A sum of squares for spinless fermions on a triangle with a tail

The c are fermion operators, and n = c†c. There are N particles. Enclose the lowest eigenvalue E₀ of
  (a) H = n₁n₂ − 2n₁n₃ − 2n₂n₃ − 2n₃n₄ − (c†₁c₂ + c†₁c₃ + c†₂c₃ + c†₃c₄ + h.c.); N = 2
  (b) H = 2n₁n₂ + n₁n₃ + n₂n₃ + 2n₃n₄ − (3c†₁c₂ + 2c†₁c₃ + 2c†₂c₃ + 2c†₃c₄ + h.c.); N = 2

Bounds are rounded outwards (lower ones down, upper ones up). Unless stated otherwise, percentages come from the rounded numbers as printed.

(a) The aim is to write the energy as a constant plus squares A†A, whose means cannot be negative. H is unchanged by complex conjugation and the site permutation (1 2). Average the ground state over the group that these generate, and write ≃ between operators that then have equal means. Then H ≃ −2c†₁c₂ − 4c†₁c₃ − 2c†₃c₄ + n₁n₂ − 4n₁n₃ − 2n₃n₄. Take
  A₁ = 7c†₃ − 3c†₄ + 3n₁c†₃ + 2n₂c†₃ + 7n₃c†₁ + 8n₃c†₂ + 3n₃c†₄
    A₁†A₁ = 58 + 51n₁ + 32n₂ + 55n₃ − 9n₄ + 12n₁n₂ − 100n₁n₃ − 96n₂n₃ + 9n₃n₄ − 12n₁n₂n₃ − (70c†₁c₃ + 72c†₂c₃ + 24n₁c†₂c₃ + 14n₂c†₁c₃ + 56n₃c†₁c₂ + h.c.) ≃ 58 + 83n₁ + 55n₃ − 9n₄ − 284c†₁c₃ + 12n₁n₂ − 196n₁n₃ + 9n₃n₄ − 76n₁c†₂c₃ − 112n₃c†₁c₂ − 12n₁n₂n₃
  A₂ = 3n₄ − 2c†₄c₃ − 3n₃n₄
    A₂†A₂ = 4n₃ + 9n₄ − 13n₃n₄ − (6c†₃c₄ + h.c.) ≃ 4n₃ + 9n₄ − 12c†₃c₄ − 13n₃n₄
  A₃ = 3 − 2n₁ − c†₁c₂ − 3c†₂c₁ + 4c†₃c₁ − 7c†₃c₂ (a G condition, as squares of one-body operators are called)
    A₃†A₃ = 9 + 17n₁ + 50n₂ − 10n₁n₂ − 16n₁n₃ − 49n₂n₃ − (38c†₁c₂ − 12c†₁c₃ + 21c†₂c₃ − 26n₁c†₂c₃ + 7n₂c†₁c₃ − 28n₃c†₁c₂ + h.c.) ≃ 9 + 67n₁ − 76c†₁c₂ − 18c†₁c₃ − 10n₁n₂ − 65n₁n₃ + 38n₁c†₂c₃ + 56n₃c†₁c₂
  (Σn − 2) ≃ −2 + 2n₁ + n₃ + n₄, whose mean is 0
Let W = A₁†A₁ + 13A₂†A₂ + 2A₃†A₃ − 108(Σn − 2), and compare it with the energy term by term:
operator | coefficient in W | in 80H
c†₁c₂ | 2·(−76) = −152 | −160
c†₁c₃ | −284 + 2·(−18) = −320 | −320
c†₃c₄ | 13·(−12) = −156 | −160
n₁n₂ | 12 + 2·(−10) = −8 | 80
n₁n₃ | −196 + 2·(−65) = −326 | −320
n₃n₄ | 9 + 13·(−13) = −160 | −160
n₃ | 55 + 13·4 − 108 = −1 | 0
n₁ | 83 + 2·67 − 108·2 = 1 | 0
n₃c†₁c₂ | −112 + 2·56 = 0 | 0
n₁c†₂c₃ | −76 + 2·38 = 0 | 0
n₁n₂n₃ | −12 | 0
n₄ | −9 + 13·9 − 108 = 0 | 0
1 | 58 + 2·9 − 108·(−2) = 292 | 0
So 80H ≃ W − 292 − n₁ + n₃ − 8c†₁c₂ − 4c†₃c₄ + 88n₁n₂ + 6n₁n₃ + 12n₁n₂n₃. As ⟨W⟩ ≥ 0 and products of n's have means in [0, 1] and the other terms in [−½, ½], E₀ ≥ (−292 − 1 − 4 − 2)/80 = −3.7375.

For an upper bound, take the state (unnormalized; a ket lists its sites' occupations, and its own creation operators stand in the order of those sites):
  3|1010⟩ + 2|1001⟩ + 3|0110⟩ + 2|0101⟩ + 2|0011⟩ on sites 1, 2, 3 and 4, with ⟨c†₁c₂⟩ = 13/30, ⟨c†₁c₃⟩ = ⟨c†₂c₃⟩ = ⟨n₃n₄⟩ = 2/15, ⟨c†₃c₄⟩ = 2/5, ⟨n₁n₂⟩ = 0, ⟨n₁n₃⟩ = ⟨n₂n₃⟩ = 3/10
This gives −2·(13/30) − 4·(2/15) − 2·(2/5) = −11/5 from the hopping and −4·(3/10) − 2·(2/15) = −22/15 from the interaction. So ⟨H⟩ = −11/3 ≤ −3.6666.

Hence −3.7375 ≤ E₀ ≤ −3.6666, a gap of 3.2% of the energy that the trial state gains by hopping (2.2). Numerically (uncertified) E₀ ≈ −3.6751, so the lower bound has 88% of the slack. Of the unrounded lower bound's slack in the ground state, in shares rounded to add up, the squares in turn hold 13%, under 1%, 2%, and the leftover terms 85%.

(b) Average as before. Then H ≃ −6c†₁c₂ − 8c†₁c₃ − 4c†₃c₄ + 2n₁n₂ + 2n₁n₃ + 2n₃n₄. Take
  A₁ = 3c₁ − 9c₂ + 8c₃ − 5c₄ + 3n₁c₂ − 3n₂c₁ + 2n₃c₁
    A₁†A₁ = 9n₁ + 81n₂ + 64n₃ + 25n₄ − 54n₁n₂ + 16n₁n₃ − 12n₁n₂n₃ − (27c†₁c₂ − 24c†₁c₃ + 15c†₁c₄ + 72c†₂c₃ − 45c†₂c₄ + 40c†₃c₄ − 24n₁c†₂c₃ + 15n₁c†₂c₄ + 24n₂c†₁c₃ − 15n₂c†₁c₄ + 18n₃c†₁c₂ + 10n₃c†₁c₄ + h.c.) ≃ 90n₁ + 64n₃ + 25n₄ − 54c†₁c₂ − 96c†₁c₃ + 60c†₁c₄ − 80c†₃c₄ − 54n₁n₂ + 16n₁n₃ − 36n₃c†₁c₂ − 20n₃c†₁c₄ − 12n₁n₂n₃
  A₂ = 7c†₁ + 9c†₂ + 6c†₃ + 3c†₄ − n₃c†₁ − 3n₃c†₂ − 2n₄c†₃
    A₂†A₂ = 175 − 49n₁ − 81n₂ − 94n₃ − 29n₄ + 13n₁n₃ + 45n₂n₃ + 20n₃n₄ − (63c†₁c₂ + 36c†₁c₃ + 21c†₁c₄ + 36c†₂c₃ + 27c†₂c₄ + 12c†₃c₄ − 27n₃c†₁c₂ − 3n₃c†₁c₄ − 9n₃c†₂c₄ − 12n₄c†₁c₃ − 12n₄c†₂c₃ + h.c.) ≃ 175 − 130n₁ − 94n₃ − 29n₄ − 126c†₁c₂ − 144c†₁c₃ − 96c†₁c₄ − 24c†₃c₄ + 58n₁n₃ + 20n₃n₄ + 54n₃c†₁c₂ + 24n₃c†₁c₄ + 48n₄c†₁c₃
  A₃ = c†₃c₂ − 2n₃n₄
    A₃†A₃ = n₂ − n₂n₃ + 4n₃n₄ − (2n₄c†₂c₃ + h.c.) ≃ n₁ − n₁n₃ + 4n₃n₄ − 4n₄c†₁c₃
  (Σn − 2) ≃ −2 + 2n₁ + n₃ + n₄, whose mean is 0
Let W = 3A₁†A₁ + 2A₂†A₂ + 24A₃†A₃ − 17(Σn − 2):
operator | in W | in 72H
c†₁c₂ | 3·(−54) + 2·(−126) = −414 | −432
c†₁c₃ | 3·(−96) + 2·(−144) = −576 | −576
c†₃c₄ | 3·(−80) + 2·(−24) = −288 | −288
n₁n₂ | 3·(−54) = −162 | 144
n₁n₃ | 3·16 + 2·58 + 24·(−1) = 140 | 144
n₃n₄ | 2·20 + 24·4 = 136 | 144
n₁ | 3·90 + 2·(−130) + 24 − 17·2 = 0 | 0
c†₁c₄ | 3·60 + 2·(−96) = −12 | 0
n₃c†₁c₂ | 3·(−36) + 2·54 = 0 | 0
n₃ | 3·64 + 2·(−94) − 17 = −13 | 0
n₄ | 3·25 + 2·(−29) − 17 = 0 | 0
n₃c†₁c₄ | 3·(−20) + 2·24 = −12 | 0
n₁n₂n₃ | 3·(−12) = −36 | 0
n₄c†₁c₃ | 2·48 + 24·(−4) = 0 | 0
1 | 2·175 − 17·(−2) = 384 | 0
So 72H ≃ W − 384 + 13n₃ − 18c†₁c₂ + 12c†₁c₄ + 306n₁n₂ + 4n₁n₃ + 8n₃n₄ + 12n₃c†₁c₄ + 36n₁n₂n₃. Thus E₀ ≥ (−384 − 9 − 6 − 6)/72 = −45/8 = −5.625.

For an upper bound, take the state:
  3|1010⟩ + 5|1001⟩ + 3|0110⟩ + 5|0101⟩ + 3|0011⟩ on sites 1, 2, 3 and 4, with ⟨c†₁c₂⟩ = 34/77, ⟨c†₁c₃⟩ = ⟨c†₂c₃⟩ = 15/77, ⟨c†₃c₄⟩ = 30/77, ⟨n₁n₂⟩ = 0, ⟨n₁n₃⟩ = ⟨n₂n₃⟩ = ⟨n₃n₄⟩ = 9/77
This gives −6·(34/77) − 8·(15/77) − 4·(30/77) = −444/77 from the hopping and 4·(9/77) = 36/77 from the interaction. So ⟨H⟩ = −408/77 ≤ −5.2987.

Hence −5.625 ≤ E₀ ≤ −5.2987, a gap of 5.7% of the energy that the trial state gains by hopping (5.766). Numerically E₀ ≈ −5.3053, so the lower bound has 98% of the slack. The squares hold 12%, 19%, under 1%, and the leftover terms 69%.